Gap of a frustration-free condensate with 3 modes

N bosons with annihilators a, b, c have the Hamiltonian H/N, where H = B₁†B₁ + 3B₂†B₂ + B₃†B₃ + 3B₄†B₄ and
B₁ = a² − c²
B₂ = ab − 2ac
B₃ = b² − 4c²
B₄ = bc − 2c²
Bound the least nonzero level Δ as N → ∞.

All bounds are rounded outwards (lower ones down, upper ones up). The percentage width comes from the printed bounds.

H is a sum of positive terms hᵢⱼ, one for each pair of particles. On monomials in the creation operators it acts by differentiation, and is an integer matrix. Two particles: H = [[2,0,0,−2], [0,2,0,−8], [0,0,3,−12], [−2,−8,−6,58]] on a²,b²,bc,c²; H = [[3,−6], [−6,12]] on ab,ac. So a pair term has norm at most 60.418.

Upper bounds. A condensate φ on which every B vanishes has zero energy. Move one boson to an eigenvector of the weighted sum of ∇B∇Bᵀ/|φ|². That state is an eigenstate of H/N up to an error of order 1/√N, so each nonzero eigenvalue x is at least Δ. For example, by amplitudes a:b:c,
1:2:1 has [[2,0,−2], [0,11,−22], [−2,−22,46]]/3, x(3x² − 59x + 44) = 0, so Δ ≤ (59 − √2953)/6 ≤ 0.7765.

Lower bounds. H² sums products of pair terms that coincide (≥ 0), share one particle (T) or are disjoint (R ≥ 0). If T + tR ≥ κH for n particles and some fixed t, averaging over the n-subsets of N particles gives T + tR(n − 3)/(N − 3) ≥ κH(N − 2)/(n − 2). For large N the left side is at most H², so Δ ≥ κ/(n − 2). For n = 3, κ is the least generalized eigenvalue away from the zero mode. On the classes of connected states on which H acts:
a³,ab²,abc,ac²: H = [[6,0,0,−2], [0,8,−6,−8], [0,−12,18,−24], [−6,−8,−12,82]], T = [[24,0,12,−56], [0,42,−18,−96], [72,−36,378,−1392], [−168,−96,−696,3224]], 2κ³ − 101κ² + 763κ − 1524 = 0, κ = 3.540
a²b,a²c,b³,b²c,bc²,c³: H = [[8,−12,0,0,−2,0], [−12,26,0,0,0,−6], [0,0,6,0,−8,0], [0,0,0,8,−12,−24], [−2,0,−24,−12,64,−36], [0,−2,0,−8,−12,174]], T = [[114,−228,0,0,−24,144], [−228,464,0,32,72,−840], [0,0,24,0,−80,288], [0,32,0,170,60,−2496], [−24,72,−240,60,1202,−6084], [48,−280,288,−832,−2028,20400]], 44κ⁵ − 6579κ⁴ + 174184κ³ − 1395533κ² + 2320392κ − 312912 = 0, κ = 0.1477
So Δ ≥ 0.147.
For n = 4, t = 1, κ is the least generalized eigenvalue away from the zero mode. On the classes of connected states on which H acts:
the 9 states connected to a⁴: κ = 0.3621
a³b,a³c,ab³,ab²c,abc²,ac³: H = [[15,−18,0,0,−2,0], [−18,42,0,0,0,−6], [0,0,15,−6,−8,0], [0,0,−18,26,−24,−24], [−6,0,−24,−24,91,−54], [0,−6,0,−8,−18,210]], T + R = [[402,−756,0,24,−92,216], [−756,1560,0,32,120,−1152], [0,0,186,−60,−224,576], [72,96,−180,1052,−1416,−2928], [−276,360,−672,−1416,5962,−13212], [216,−1152,576,−976,−4404,34248]], κ = 3.823
So Δ ≥ 0.181.

Lower bounds on Δ as n grows. Knabe's version uses only the n-particle gap ε and the pair term's norm, and the other columns are κ/(n − 2):
n | largest matrix | gap ε of H ≥ | Knabe (ε − 60.418)/(n − 2) | t = 0 | t = 1 | t = 100 | seconds
3 | 6 | 2.162 | none | 0.147 | 0.147 | 0.147 | 0.02
4 | 9 | 2.38 | none | 0.149 | 0.181 | 0.302 | 0.03
5 | 12 | 2.657 | none | 0.150 | 0.212 | 0.420 | 0.03
7 | 20 | 3.389 | none | 0.151 | 0.273 | 0.590 | 0.03
10 | 36 | 4.912 | none | 0.153 | 0.361 | 0.713 | 0.03
15 | 72 | 8.417 | none | 0.153 | 0.491 | 0.765 | 0.07
25 | 182 | 16.91 | none | 0.154 | 0.645 | 0.7748 | 0.4

So 0.7748 ≤ Δ ≤ 0.7765, a width of 0.22% of the upper bound. A worst state (uncertified) at n = 25, t = 100 has mean composition 19:65:16%, against 17:67:17% (100% in all before rounding) for the best condensate above.